Sharing the kinetic energy among the terms of the potential 0.25r + r⁴

In the continuum in three dimensions, H = −∇² + V(r) (ħ = 1, mass ½), with V(r) = 0.25r + r⁴. Bound the lowest level E for ℓ = 1, ℓ = 3 and ℓ = 5 by splitting H into two one-term problems. Errors, in brackets, are relative to the kinetic energy.

Bounds are rounded outwards (lower ones down, upper ones up), and the scaled levels ε are rounded down. Errors come from the printed numbers.

Give each term a share x of T = −∇². The lowest level of a sum is at least the sum of the lowest levels, which by scaling are 0.25^(2/3) x^(1/3) ε for 0.25r and x^(2/3) ε for r⁴. Each ε is the level for coefficients of unit size. It depends on λ, where the centrifugal term is (λ² − ¼)/r². Validated node counts bound ε from below. The best shares make ⟨T⟩ equal in the pieces' own ground states. Next, λ²/r² can have its own shares y, so that a piece's kinetic part is proportional to x(−d²/dr² − 1/(4r²)) + yλ²/r², and its own λ is λ√(y/x). The best y make the pieces agree on ⟨1/r²⟩ too. Moments are uncertified, as is a piece's slack, which is its energy in the true state minus its lowest level. Errors are measured from the middle of the true level's interval.

For ℓ = 1, λ = 1.5, and the true level has 7.38420 < E < 7.38421, ⟨T⟩ ≈ 4.79 and ⟨1/r²⟩ ≈ 1.19. With ε = 3.36125 and 7.10844, equal shares give 1.059 + 4.478, or E ≥ 5.53 (39%), and ⟨T⟩ ≈ 0.706 and 5.97. Shares 0.0283 and 0.9717 give 0.40650 + 6.97369, or E ≥ 7.3801 (0.086%), with ⟨T⟩ ≈ 4.79 and 4.78, and ⟨1/r²⟩ ≈ 1.34 and 1.19. With both kinds of share:
term | x | y | own λ | ε | level | ⟨1/r²⟩
0.25r | 0.02 | 0.0354 | 1.9956 | 3.81363 | 0.41081 | 1.19
r⁴ | 0.98 | 0.9646 | 1.4882 | 7.06661 | 6.97207 | 1.20
This sums to E ≥ 7.3828 (0.029%), so y removes 66% of the error. The radial function r exp(−½(r/b)²) has ⟨H⟩ ≈ 2.5/b² + 0.376126b + 8.75b⁴. At b = 0.72 that is 4.8225 + 0.2708 + 2.3515, so E ≤ 7.445 (1.3%). The radial function r exp(−½(r/b)^2.4) has ⟨H⟩ ≈ 3.536055/b² + 0.320125b + 4.26048b⁴. At b = 0.859 that is 4.79218 + 0.27499 + 2.31970, so E ≤ 7.3869 (0.056%).

For ℓ = 3, λ = 3.5, and the true level has 15.272489 < E < 15.272490, ⟨T⟩ ≈ 10.0 and ⟨1/r²⟩ ≈ 0.609. With ε = 5.05092 and 14.9234, equal shares give 1.59 + 9.40, or E ≥ 10.9 (44%), and ⟨T⟩ ≈ 1.06 and 12.5. Shares 0.0173 and 0.9827 give 0.51842 + 14.75078, or E ≥ 15.2692 (0.033%), with ⟨T⟩ ≈ 9.99 and 10.0, and ⟨1/r²⟩ ≈ 0.653 and 0.609. With both kinds of share:
term | x | y | own λ | ε | level | ⟨1/r²⟩
0.25r | 0.011 | 0.0197 | 4.6839 | 5.92591 | 0.523013 | 0.609
r⁴ | 0.989 | 0.9803 | 3.4846 | 14.858 | 14.748841 | 0.609
This sums to E ≥ 15.27185 (0.0064%), so y removes 81% of the error. The radial function r³ exp(−½(r/b)^2.4) has ⟨H⟩ ≈ 6.897402/b² + 0.419742b + 10.35466b⁴. At b = 0.83 that is 10.01220 + 0.34839 + 4.91415, so E ≤ 15.2748 (0.023%).

For ℓ = 5, λ = 5.5, and the true level has 24.341488 < E < 24.341489, ⟨T⟩ ≈ 16.0 and ⟨1/r²⟩ ≈ 0.435. With ε = 6.49301 and 23.9406, equal shares give 2.05 + 15.08, or E ≥ 17.1 (45%), and ⟨T⟩ ≈ 1.36 and 20.1. Shares 0.0124 and 0.9876 give 0.59641 + 23.74228, or E ≥ 24.3386 (0.018%), with ⟨T⟩ ≈ 16.0 and 16.0, and ⟨1/r²⟩ ≈ 0.458 and 0.435. With both kinds of share:
term | x | y | own λ | ε | level | ⟨1/r²⟩
0.25r | 0.0072 | 0.0136 | 7.5590 | 7.826 | 0.599714 | 0.436
r⁴ | 0.9928 | 0.9864 | 5.4822 | 23.8561 | 23.741453 | 0.435
This sums to E ≥ 24.34116 (0.0021%), so y removes 89% of the error. The radial function r⁵ exp(−½(r/b)^2.4) has ⟨H⟩ ≈ 10.51641/b² + 0.494176b + 18.38611b⁴. At b = 0.81 that is 16.02867 + 0.40028 + 7.91462, so E ≤ 24.3436 (0.013%).